Stretching zero-point energy of 1,4-cyclohexadiene

Consider the 8 bonds to hydrogen of 1,4-cyclohexadiene (SMILES C1=CCC=CC1), leaving out all other motion: 1, 2, 3 and 4 are C–H (1.096 Å, a = 1.93 Å⁻¹); 5, 6, 7 and 8 are C–H (1.109 Å, a = 1.99 Å⁻¹). With Δrᵢ a bond's extension and aᵢ its Morse parameter, let xᵢ = aᵢΔrᵢ ∈ ℝ, pᵢ = −i∂/∂xᵢ and yᵢ = 1 − exp(−xᵢ). Wilson's kinetic matrix and B3LYP/def2-SVP force constants, rounded and without couplings under 0.4%, give symmetric matrices g and f. In cm⁻¹, H = p·gp + y·fy, with

p·gp = 67.5(p₁² + p₂² + p₃² + p₄²) + 71.8(p₅² + p₆² + p₇² + p₈²) − 2.7(p₅p₆ + p₇p₈),
y·fy = 37100(y₁² + y₂² + y₃² + y₄²) + 31500(y₅² + y₆² + y₇² + y₈²) + 910(y₅y₆ + y₇y₈).

Bound its lowest eigenvalue E. All claims are about this model, not about experiment.

Bounds, including any figure marked "at least", are rounded outwards (lower ones down, upper ones up); within lower bounds, ε and d·η/2 are rounded up, and the bonds' energies down. The percentages below come from the printed numbers.

Uncoupled, each bond would be a Morse oscillator with energy √(gᵢᵢfᵢᵢ) − gᵢᵢ/4, in all 4·1565.6072 + 4·1485.9449 = 12206.2084. Since |2gᵢⱼpᵢpⱼ| ≤ ε(gᵢᵢpᵢ² + gⱼⱼpⱼ²) for ε = |gᵢⱼ|/√(gᵢᵢgⱼⱼ), and likewise for f, paying for the cross terms leaves the shares (1, 1, 1, 1, 0.981, 0.981, 0.981, 0.981) of the gᵢᵢ and (1, 1, 1, 1, 0.985, 0.985, 0.985, 0.985) of the fᵢᵢ. So E ≥ 4·1565.6 + 4·1460.71 = 12105.24, and with one quantum in bond 5 the next level is at least 14921.02.

Completing a square with any vector field F(x) gives p·gp ≥ div F − F·g⁻¹F. Take F = N(y − η) for a matrix N with diagonal d, so that div F = Σdᵢ(1 − yᵢ), and put η = f⁻¹d/2. What remains is a quadratic form, and

E ≥ tr N − d·η/2 whenever f − Nᵀg⁻¹N ⪰ 0.

For N = diag(1582.4, 1582.4, 1582.4, 1582.4, 1500.4, 1500.4, 1500.4, 1500.4) that matrix has the pivots 3.86, 3.86, 3.86, 3.86, 135, 0.839, 135, 0.839, and E ≥ 12331.2 − 137.95. The choice N = √(gf) makes the matrix vanish. Its trace is half the sum of the harmonic frequencies 3000.8, 3000.8, 3013.9, 3013.9, 3165.0, 3165.0, 3165.0, 3165.0, which before their rounding is at least 12344.6774. It has d = (1582.48, 1582.48, 1582.48, 1582.48, 1503.69, 1503.69, 1503.69, 1503.69) and η = (0.0213, 0.0213, 0.0213, 0.0213, 0.0235, 0.0235, 0.0235, 0.0235), whose unrounded values give d·η/2 ≤ 138.2581.

From above, take the product of exp(−bᵢ(1 − mᵢ)xᵢ + bᵢyᵢ), with b = (23.44, 23.44, 23.44, 23.44, 20.95, 20.95, 20.95, 20.95) and means ⟨y⟩ = m = (0.0213, 0.0213, 0.0213, 0.0213, 0.0235, 0.0235, 0.0235, 0.0235). Its energy is 6034.720 (kinetic) + 6034.595 (variances) + 137.916 (m·fm). Ritz's method multiplies it by polynomials in y. Each distance below is to the best opposite bound, 12206.426028 or 12206.426030, relative to the anharmonic correction 138.2581.

method | bound | distance | time
N diagonal | ≥ 12193.25 | 9.5% | 30 ms
N on bonds that meet (12 entries) | ≥ 12206.4193 | 0.0049% | 20 ms
N full (64 entries) | ≥ 12206.4193 | 0.0049% | 6 ms
degree 0 (1 function) | ≤ 12207.24 | 0.59% | 40 ms
degree 2 (45 functions) | ≤ 12206.440 | 0.010% | 50 ms
degree 4 (495 functions) | ≤ 12206.426045 | 1.2×10⁻⁵% | 70 ms
degree 6 (3003 functions) | ≤ 12206.426030 | 1.4×10⁻⁶% | 200 ms

Temple's inequality, with the variance 0.001413 at degree 6 and the next level's bound 14921.02, gives E ≥ 12206.426028. That beats the full N. So 12206.426028 ≤ E ≤ 12206.426030 for 1,4-cyclohexadiene, and the uncoupled value is too low by at least 0.21.

Forcing some entries of N to zero, and maximizing its trace again, shows what the 5 kinds of pair with the largest |NᵢⱼNⱼᵢ| are worth; the loss is the fall in the lower bound. Couplings are relative to the geometric mean of the diagonal, and the correlation of the y's is the Ritz state's.

pairs | bonds | in g | in f | correlation | loss
(5,6) (7,8) | C–H, C–H | −0.019 | 0.014 | −0.016 | 13
(1,2) (3,4) | C–H, C–H | 0 | 0 | 0.000 | <0.3
(1,3) (2,4) | C–H, C–H | 0 | 0 | 0.000 | <0.3
(1,4) (2,3) | C–H, C–H | 0 | 0 | 0.000 | <0.3
(1,5) (1,6) (2,7) (2,8) (3,7) (3,8) (4,5) (4,6) | C–H, C–H | 0 | 0 | 0.000 | <0.3

For other masses, recalculate the full N, and the Ritz value at degree 6 with b and m adapted to the new g. A deuteron on bond 1 makes g₁₁ = 36.37 and 11793.324 ≤ E ≤ 11793.332. A deuteron on bond 5 makes g₅₅ = 38.71 and 11814.814 ≤ E ≤ 11814.822. In this model deuterium therefore prefers bond 1 (C–H), by at least 21 cm⁻¹.

Gaps and ratios use the printed bounds unless stated. Intermediate decimals and uncertified values are each rounded from full precision. The final lower bound is from Temple's inequality.